# Anderson's bound from overlapping clusters, with boundary terms: 5 electrons in 4 orbitals of H₂N···Cl···OCH₃ with Cl 2.42 Å from N and 1.91 Å from O

The reacting complex H₂N···Cl···OCH₃, with Cl 2.42 Å from N and 1.91 Å from O, in a straight line. We keep 5 electrons in 4 atom-centred combinations of ROHF/6-31G orbitals of the doublet, and freeze the other 38. They are 1 = p(Cl→O), 2 = p(O→Cl), 3 = p(Cl), 4 = p(N). Only the Coulomb integrals (pp|qq) and the larger exchange integrals (pq|pq) are kept, and the mean field of the others is included in h. Off-diagonal elements of h that are smaller than 40 millihartree are dropped.

H = Σ h_pq E_pq + ½ Σ (pq|rs) (E_pq E_rs − δ_qr E_ps), where E_pq = a†_p↑ a_q↑ + a†_p↓ a_q↓. It is defined by these rounded integrals, in units of 10 millihartree, with h_pq = h_qp and (pq|rs) = (qp|rs) = (rs|pq). Any others are zero.
h11 = −202, h22 = −175, h33 = −194, h44 = −129, h12 = −20, h14 = −7
(11|11) = 57, (11|22) = 35, (11|33) = 49, (11|44) = 22, (22|22) = 84, (22|33) = 28, (22|44) = 13, (33|33) = 54, (33|44) = 21, (44|44) = 68
(13|13) = 3

Proved bounds are rounded outwards, and the gaps between them come from the printed numbers. Means, estimates and other approximate numbers below are rounded one at a time, so a list of them can miss its exact total in the last digit, and one that shows as zero may just be small. The bounds and gains that are used to compare choices come from unrounded coefficients, so a proof with rounded ones can differ from them. Choices that are combined are tuned again together, so their gains do not simply add.

The aim is to bound the lowest energy E of 5 electrons from below. If H is a sum of terms H_c on small clusters, and each has the lowest level e_c, then every H_c − e_c is a sum of squares, and E ≥ Σ e_c. Let z1 = E_11 − 1 be the excess of electrons in orbital 1, S1 its spin, T12 = E_12 + E_21 a hop and P12 = (E_12² + E_21²)/2 a pair hop, and so on.

## A trial state

For an upper bound use a Gutzwiller state ψ. Start from the determinant with these molecular orbitals, given as unnormalized combinations of orbitals 1 to 4:
two electrons in each of (6, 10, 0, 3) and (0, 0, 1, 0)
one up electron in (0, −3, 0, 10)
Expand it in occupations of the original orbitals, and multiply each term by g_p for every doubly occupied p, with g = (1, 0.4, 1, 0.3).
Summing exactly over its determinants gives ⟨z⟩ ≈ (−0.05, 0.06, 1.00, 0.00) and E ≤ −604.17.

## Making H short-ranged

Choose a few clusters so that every hop and exchange integral lies in one, preferring those whose couplings are strong and share an orbital: A = {1, 2, 3} and B = {1, 2, 4}. We allow at most four clusters of three orbitals, and stop sooner if an extra one would add little in that respect.
In terms of the z, H has the constant −533.5, the linear terms −69 z1 − 57 z2 − 70.5 z3 − 39 z4, and the repulsion ½ Σ J_pq z_p z_q, with J_pq = (pp|qq) − ½ (pq|pq) for p ≠ q and J_pp = (pp|pp). An exchange integral also contributes (pq|pq)(P_pq − 2 S_p·S_q). The repulsion reaches beyond the clusters, so split it into a part that fits inside them and a long-ranged part W(z) that is a sum of squares when the charges add up to zero. The more is kept inside, the less is lost with W. Tuned numerically for clusters that share each term equally, and rounded, the part inside is
−9.7 z1² + 23.6 z2² + 13.6 z3² + 26.3 z4² − 21.5 z1 z2 − 4 z1 z3 − 23.8 z1 z4 − 3.7 z2 z3 − 13 z2 z4
Exact elimination shows that the rest, W, is nonnegative for charges that add up to zero. So W(z − m) ≥ 0 for m = (−0.1, 0.1, 1, 0), which is near ⟨z⟩ and has the same sum as z. Dropping that square leaves W(z) − W(z − m), which has at most a constant and terms that are linear in z. Since Σ z = 1, we can also take a tuned chemical potential μ = −21.7 from every linear term and put it in the constant, which matters because the number of electrons in a cluster is not fixed. Then
H ≥ −566.621 + 2.21 z1 − 5.57 z2 − 23.98 z3 + 1.72 z4 − 9.7 z1² + 23.6 z2² + 13.6 z3² + 26.3 z4² − 21.5 z1 z2 − 4 z1 z3 − 23.8 z1 z4 − 3.7 z2 z3 − 13 z2 z4 − 20 T12 − 6 S1·S3 + 3 P13 − 7 T14

## Equal shares

Divide each term about equally among the clusters that contain it:
HA = 1.1 z1 − 2.8 z2 − 23.98 z3 − 4.8 z1² + 11.8 z2² + 13.6 z3² − 10.8 z1 z2 − 10 T12 − 4 z1 z3 − 6 S1·S3 + 3 P13 − 3.7 z2 z3
HB = 1.11 z1 − 2.77 z2 + 1.72 z4 − 4.9 z1² + 11.8 z2² + 26.3 z4² − 10.7 z1 z2 − 10 T12 − 23.8 z1 z4 − 7 T14 − 13 z2 z4

| cluster | lowest level, rounded down, with its three best numbers of electrons |
| --- | --- |
| A | −23.53 with 4 (singlet); −23.51 with 5 (doublet); −23.58 with 6 (singlet) |
| B | −14.36 with 0 (singlet); −14.3 with 3 (doublet); −14.24 with 6 (singlet) |

So E ≥ −566.621 − 23.58 − 14.36 = −604.561.

## Where the clusters disagree

The bound can be low because we dropped a square, or because the separate ground states of the clusters fail to fit together into one state of all the electrons. To fit, they must at least agree about the orbitals that they share. We compare seven types of operator on those orbitals: charges, squared charges, products of charges, hops, spin couplings, pair hops and hops times charges, by which we mean (z_p + z_q) T_pq. Here are the means in those ground states, for up to three operators of each type, on which they differ most.

| operator | in each cluster | in ψ |
| --- | --- | --- |
| z1 | 1.00 in A, −1.00 in B | −0.05 |
| z2 | 1.00 in A, −1.00 in B | 0.06 |

Adding x times an operator to one cluster and taking it from another leaves the sum unchanged. To first order it raises the bound by x times the difference of the means, so it should be added where its mean is larger. But that holds only until another level of a cluster becomes its lowest, which can be almost at once, as tuning μ tends to leave two levels nearly tied. So the means are only a guide. Even operators that aren't in H can be moved.

Here is the bound when some types of operator may be moved in the best way, with μ and the split of the repulsion tuned again each time (computed, not proved). With exactly equal shares it is about −604.41, and all the types together would give about −604.27. To find which of them matter, add them one at a time, best first. Stop at four, or once all the rest would gain less than 1 millihartree or 8% of the remaining gap to the upper bound. Besides rounding, two things can make a proof fall short of these bounds: its tuning favours small coefficients, and leaves W a safety margin.

Alone: charges, −604.38; squared charges, −604.39; products of charges, −604.41; hops, −604.40; spin couplings, −604.40; pair hops, −604.41; hops times charges, −604.41. Take the charges.

Adding next: squared charges, −604.37; products of charges, −604.38; hops, −604.37; spin couplings, −604.37; pair hops, −604.38; hops times charges, −604.38. Take the squared charges.

Adding next: products of charges, −604.36; hops, −604.28; spin couplings, −604.27; pair hops, −604.34; hops times charges, −604.37. Take the spin couplings.

## A second bound

Tuned again for that choice, and rounded, the part inside is
−3.6 z1² + 29.3 z2² + 11.6 z3² + 28.4 z4² − 9.8 z1 z2 − 15.7 z1 z4 − 0.1 z2 z3 − 5.3 z2 z4
Exact elimination shows that the new W is also nonnegative for charges that add up to zero. With the same m, and μ = −24.3,
H ≥ −571.26 + 0.86 z1 − 6.54 z2 − 17.34 z3 + 4.36 z4 − 3.6 z1² + 29.3 z2² + 11.6 z3² + 28.4 z4² − 9.8 z1 z2 − 15.7 z1 z4 − 0.1 z2 z3 − 5.3 z2 z4 − 20 T12 − 6 S1·S3 + 3 P13 − 7 T14

Letting the charges, squared charges and spin couplings move, and rounding, gives
HA = 0.4 z1 − 3.3 z2 − 17.34 z3 + 0.9 z1² + 21.7 z2² + 11.6 z3² − 4.9 z1 z2 − 10 T12 − 13.2 S1·S2 − 6 S1·S3 + 3 P13 − 0.1 z2 z3
HB = 0.46 z1 − 3.24 z2 + 4.36 z4 − 4.5 z1² + 7.6 z2² + 28.4 z4² − 4.9 z1 z2 − 10 T12 + 13.2 S1·S2 − 15.7 z1 z4 − 7 T14 − 5.3 z2 z4

| cluster | lowest level, rounded down, with its three best numbers of electrons |
| --- | --- |
| A | −9.01 with 3 (doublet); −9.07 with 4 (singlet); −9.07 with 5 (doublet) |
| B | −13.43 with 2 (singlet); −23.97 with 3 (doublet); −13.54 with 4 (singlet) |

So E ≥ −571.26 − 9.07 − 23.97 = −604.3.

The lower bound is at most 0.13 below the upper bound. Evaluating each nonnegative part in ψ shows where that slack lies.

| part | slack |
| --- | --- |
| the dropped square W(z − m) | 0.00 |
| cluster A, above its lowest level | 0.08 |
| cluster B, above its lowest level | 0.05 |

## Result

So −604.30 ≤ E ≤ −604.17 is proved for this Hamiltonian. The window is 0.13 wide (about 1.3 millihartree). Diagonalizing in floating point gives E ≈ −604.27, which isn't part of the proof.

# The same method for one S–F σ bond and three lone pairs of sulfur difluoride with its S–F3 bond stretched to 2.20 Å

Sulfur difluoride (F₂S, SMILES FSF, with its heavy atoms numbered from the left), with its S–F3 bond stretched from 1.63 to 2.20 Å. It lies in the xy plane. We keep 8 electrons in 5 atom-centred combinations of RHF/cc-pVDZ orbitals, and freeze the other 26. They are 1 = p(F1), 2 = p(F3), 3 = pz(F3), 4 = p(S→F3), 5 = p(F3→S). Only the Coulomb integrals (pp|qq) and the larger exchange integrals (pq|pq) are kept, and the mean field of the others is included in h. Off-diagonal elements of h that are smaller than 30 millihartree are dropped.

H = Σ h_pq E_pq + ½ Σ (pq|rs) (E_pq E_rs − δ_qr E_ps), where E_pq = a†_p↑ a_q↑ + a†_p↓ a_q↓. It is defined by these rounded integrals, in units of 10 millihartree, with h_pq = h_qp and (pq|rs) = (qp|rs) = (rs|pq). Any others are zero.
h11 = −277, h22 = −470, h33 = −471, h44 = −249, h55 = −478, h14 = −8, h45 = −12
(11|11) = 90, (11|22) = 19, (11|33) = 18, (11|44) = 30, (11|55) = 20, (22|22) = 89, (22|33) = 81, (22|44) = 27, (22|55) = 80, (33|33) = 90, (33|44) = 27, (33|55) = 81, (44|44) = 51, (44|55) = 31, (55|55) = 91
(23|23) = 4, (25|25) = 5, (35|35) = 5

The aim is to bound the lowest energy E of 8 electrons from below.

## A trial state

For an upper bound use a Gutzwiller state ψ. Start from the determinant with these molecular orbitals, given as unnormalized combinations of orbitals 1 to 5:
two electrons in each of (20, 0, 0, 2, −1), (0, 1, 0, 0, 0), (0, 0, 1, 0, 0) and (0, 0, 0, 3, 10)
Expand it in occupations of the original orbitals, and multiply each term by g_p for every doubly occupied p, with g = (0.55, 1, 1, 1, 0.25).
Summing exactly over its determinants gives ⟨z⟩ ≈ (0.95, 1.00, 1.00, −0.18, 0.23) and E ≤ −1894.66.

## Making H short-ranged

Choose a few clusters so that every hop and exchange integral lies in one, preferring those whose couplings are strong and share an orbital: A = {1, 2, 4, 5} and B = {2, 3, 4, 5}. We allow at most three clusters of four orbitals, and stop sooner if an extra one would add little in that respect.
In terms of the z, H has the constant −1538, the linear terms −145 z1 − 223 z2 − 223.5 z3 − 108.5 z4 − 225.5 z5, and the repulsion ½ Σ J_pq z_p z_q, with J_pq = (pp|qq) − ½ (pq|pq) for p ≠ q and J_pp = (pp|pp). An exchange integral also contributes (pq|pq)(P_pq − 2 S_p·S_q). The repulsion reaches beyond the clusters, so split it into a part that fits inside them and a long-ranged part W(z) that is a sum of squares when the charges add up to zero. Tuned numerically for clusters that share each term equally, and rounded, the part inside is
19.5 z1² + 10.1 z2² − 5.6 z3² + 15.7 z4² + 15.7 z5² − 0.8 z1 z4 − 2.9 z1 z5 − 4.4 z2 z3 + 1.4 z2 z4 + 13.9 z2 z5 − 2.7 z3 z4 + 1.9 z3 z5 + 4.4 z4 z5
Exact elimination shows that the rest, W, is nonnegative for charges that add up to zero. So W(z − m) ≥ 0 for m = (1, 1, 1, −0.2, 0.2), which is near ⟨z⟩ and has the same sum as z. Dropping that square leaves W(z) − W(z − m), which has at most a constant and terms that are linear in z. Since Σ z = 3, we can also take a tuned chemical potential μ = −14.1 from every linear term and put it in the constant, which matters because the number of electrons in a cluster is not fixed. Then
H ≥ −1827.12 − 44.48 z1 − 30.1 z2 + 2.58 z3 − 6.9 z4 − 41.7 z5 + 19.5 z1² + 10.1 z2² − 5.6 z3² + 15.7 z4² + 15.7 z5² − 0.8 z1 z4 − 2.9 z1 z5 − 4.4 z2 z3 + 1.4 z2 z4 + 13.9 z2 z5 − 2.7 z3 z4 + 1.9 z3 z5 + 4.4 z4 z5 − 8 T14 − 8 S2·S3 + 4 P23 − 10 S2·S5 + 5 P25 − 10 S3·S5 + 5 P35 − 12 T45

## Equal shares

Divide each term about equally among the clusters that contain it:
HA = −44.48 z1 − 15.1 z2 − 3.5 z4 − 20.9 z5 + 19.5 z1² + 5 z2² + 7.8 z4² + 7.8 z5² − 0.8 z1 z4 − 8 T14 − 2.9 z1 z5 + 0.7 z2 z4 + 7 z2 z5 − 5 S2·S5 + 2.5 P25 + 2.2 z4 z5 − 6 T45
HB = −15 z2 + 2.58 z3 − 3.4 z4 − 20.8 z5 + 5.1 z2² − 5.6 z3² + 7.9 z4² + 7.9 z5² − 4.4 z2 z3 − 8 S2·S3 + 4 P23 + 0.7 z2 z4 + 6.9 z2 z5 − 5 S2·S5 + 2.5 P25 − 2.7 z3 z4 + 1.9 z3 z5 − 10 S3·S5 + 5 P35 + 2.2 z4 z5 − 6 T45

| cluster | lowest level, rounded down, with its three best numbers of electrons |
| --- | --- |
| A | −41.76 with 5 (doublet); −47.77 with 6 (singlet); −47.85 with 7 (doublet) |
| B | −25.08 with 4 (triplet); −25 with 6 (singlet); −24.97 with 7 (doublet) |

So E ≥ −1827.12 − 47.85 − 25.08 = −1900.05.

## Where the clusters disagree

The bound can be low because we dropped a square, or because the separate ground states of the clusters fail to fit together into one state of all the electrons. Here are the means in those ground states, for up to three operators of each type, on which they differ most.

| operator | in each cluster | in ψ |
| --- | --- | --- |
| z2 | 1.00 in A, 0.00 in B | 1.00 |
| z4 | 0.14 in A, 0.06 in B | −0.18 |
| z2² | 1.00 in A, 0.00 in B | 1.00 |
| z4² | 0.14 in A, 0.06 in B | 0.30 |
| z5² | 0.89 in A, 0.94 in B | 0.29 |
| z2 z4 | 0.14 in A, 0.00 in B | −0.18 |
| S2·S4 | 0.00 in A, 0.23 in B | 0.00 |
| z2 z5 | 0.89 in A, 0.00 in B | 0.23 |
| z4 z5 | 0.04 in A, 0.00 in B | −0.27 |
| T45 | 0.61 in A, 0.49 in B | 1.60 |
| (z4 + z5) T45 | 0.61 in A, 0.48 in B | 0.05 |

Here is the bound when some types of operator may be moved in the best way, with μ and the split of the repulsion tuned again each time (computed, not proved). With exactly equal shares it is about −1899.84, and all the types together would give about −1894.70.

Alone: charges, −1894.70; squared charges, −1898.80; products of charges, −1894.70; hops, −1899.72; spin couplings, −1898.82; pair hops, −1899.78; hops times charges, −1899.78. Take the charges.

## A second bound

Tuned again for that choice, and rounded, the part inside is
44.4 z1² + 9.9 z2² + 18.7 z3² + 8.9 z4² + 31 z5² − 4.4 z1 z2 + 12.9 z1 z4 + 5 z1 z5 + 18.4 z2 z3 − 13.6 z2 z4 + 38.6 z2 z5 − 8 z3 z4 + 45.2 z3 z5
Exact elimination shows that the new W is also nonnegative for charges that add up to zero. With the same m, and μ = −14.8,
H ≥ −1744.804 − 88.02 z1 − 55.34 z2 − 77.84 z3 − 1.44 z4 − 123.9 z5 + 44.4 z1² + 9.9 z2² + 18.7 z3² + 8.9 z4² + 31 z5² − 4.4 z1 z2 + 12.9 z1 z4 + 5 z1 z5 + 18.4 z2 z3 − 13.6 z2 z4 + 38.6 z2 z5 − 8 z3 z4 + 45.2 z3 z5 − 8 T14 − 8 S2·S3 + 4 P23 − 10 S2·S5 + 5 P25 − 10 S3·S5 + 5 P35 − 12 T45

Letting the charges move, and rounding, gives
HA = −88.02 z1 − 16.5 z2 − 11.8 z4 − 42 z5 + 44.4 z1² + 5 z2² + 4.5 z4² + 15.5 z5² − 4.4 z1 z2 + 12.9 z1 z4 − 8 T14 + 5 z1 z5 − 6.8 z2 z4 + 19.3 z2 z5 − 5 S2·S5 + 2.5 P25 − 6 T45
HB = −38.84 z2 − 77.84 z3 + 10.36 z4 − 81.9 z5 + 4.9 z2² + 18.7 z3² + 4.4 z4² + 15.5 z5² + 18.4 z2 z3 − 8 S2·S3 + 4 P23 − 6.8 z2 z4 + 19.3 z2 z5 − 5 S2·S5 + 2.5 P25 − 8 z3 z4 + 45.2 z3 z5 − 10 S3·S5 + 5 P35 − 6 T45

| cluster | lowest level, rounded down, with its three best numbers of electrons |
| --- | --- |
| A | −68.27 with 5 (doublet); −68.27 with 6 (singlet); −68.29 with 7 (doublet) |
| B | −81.74 with 5 (doublet); −81.72 with 6 (triplet); −81.73 with 7 (doublet) |

So E ≥ −1744.804 − 68.29 − 81.74 = −1894.834.

The lower bound is at most 0.18 below the upper bound.

| part | slack |
| --- | --- |
| the dropped square W(z − m) | 0.03 |
| cluster A, above its lowest level | 0.05 |
| cluster B, above its lowest level | 0.10 |

## Result

So, rounding outwards, −1894.84 ≤ E ≤ −1894.66 is proved for this Hamiltonian. The window is 0.18 wide (about 1.8 millihartree). Diagonalizing in floating point gives E ≈ −1894.70, which isn't part of the proof.